Elementary eigenfunctions of Be³⁺ beside an antiproton at E = −1/2

An electron in ℝ³ has H = −½Δ − 4/r_A + 1/r_B in atomic units, with A and B fixed R apart. In ξ = (r_A+r_B)/R and η = (r_B−r_A)/R, some eigenfunctions are an exponential times a polynomial. At which distances does that happen for axial angular momentum 1 and energy −1/2? Which levels are these, and what bounds follow at other R?

Bounds are rounded outwards (lower ones down, upper ones up). Slacks come from the printed bounds.

Put p = (1/2)R and ψ = (x+iy)f(ξ)g(η), with AB along z. Then 2r_Ar_B(H + 1/2) acts on fg as X + Y, where
X = −(ξ²−1)∂² − 4ξ∂ + p²(ξ²−1) − 6pξ and Y = −(1−η²)∂² + 4η∂ + p²(1−η²) − 10pη,
the last coefficients being R times the charges' sum 3 and difference 5. A solution needs Xf = αf and Yg = −αg. With s = ξ − 1, X acts as follows on the powers of s that multiply e^(−ps):
1 → −2p − 2ps,
s → −4 + (2p − 4)s.
So it keeps polynomials of degree 1. In w = −η − 1, −Y has the same form, and keeps those of degree 3:
1 → −6p − 6pw,
w → −4 + (−2p − 4)w − 4pw²,
w² → −12w + (2p − 10)w² − 2pw³,
w³ → −24w² + (6p − 18)w³.

The leading minors of α minus the first tridiagonal matrix are
α + 2p,
α² + 4α − 4p².
The leading minors of α minus the second tridiagonal matrix are
α + 6p,
α² + 8pα + 4α + 12p²,
α³ + 6pα² + 14α² − 4p²α + 24pα + 40α − 24p³ − 168p²,
α⁴ + 32α³ − 40p²α² + 292α² − 768p²α + 720α + 144p⁴ − 3024p².
Eliminating α, the two determinants share a root, for p ≠ 0, exactly when 4p − 3 = 0 or 4p + 3 = 0. That has one positive root. The zeros of f on ξ > 1 and of g on |η| < 1 then say which level it is, by Sturm's theorem, and it is named after its united-atom limit.

p ≈ 0.7500, R₀ = 1.5, α ≈ −4.50: f ≈ (ξ+0.33)e^(−pξ) has no node and g ≈ (η+6.46)(η+3.00)(η−0.46)e^(pη) has one node, so this is 3dπ.

By the virial theorem the product RE falls along a level as R grows. So (−1/2)R₀/R is a lower bound at every R < R₀, and an upper bound at every R > R₀. Here it is beside enclosures from long Laguerre and Legendre series with proved tails, the slack being its distance from their nearer end:
level | R | bound | enclosure | slack/(−E)
3dπ | 1.4 | E ≥ −0.5358 | [−0.4983, −0.4982] | 7.5%
3dπ | 1.6 | E ≤ −0.4687 | [−0.5022, −0.5021] | 6.7%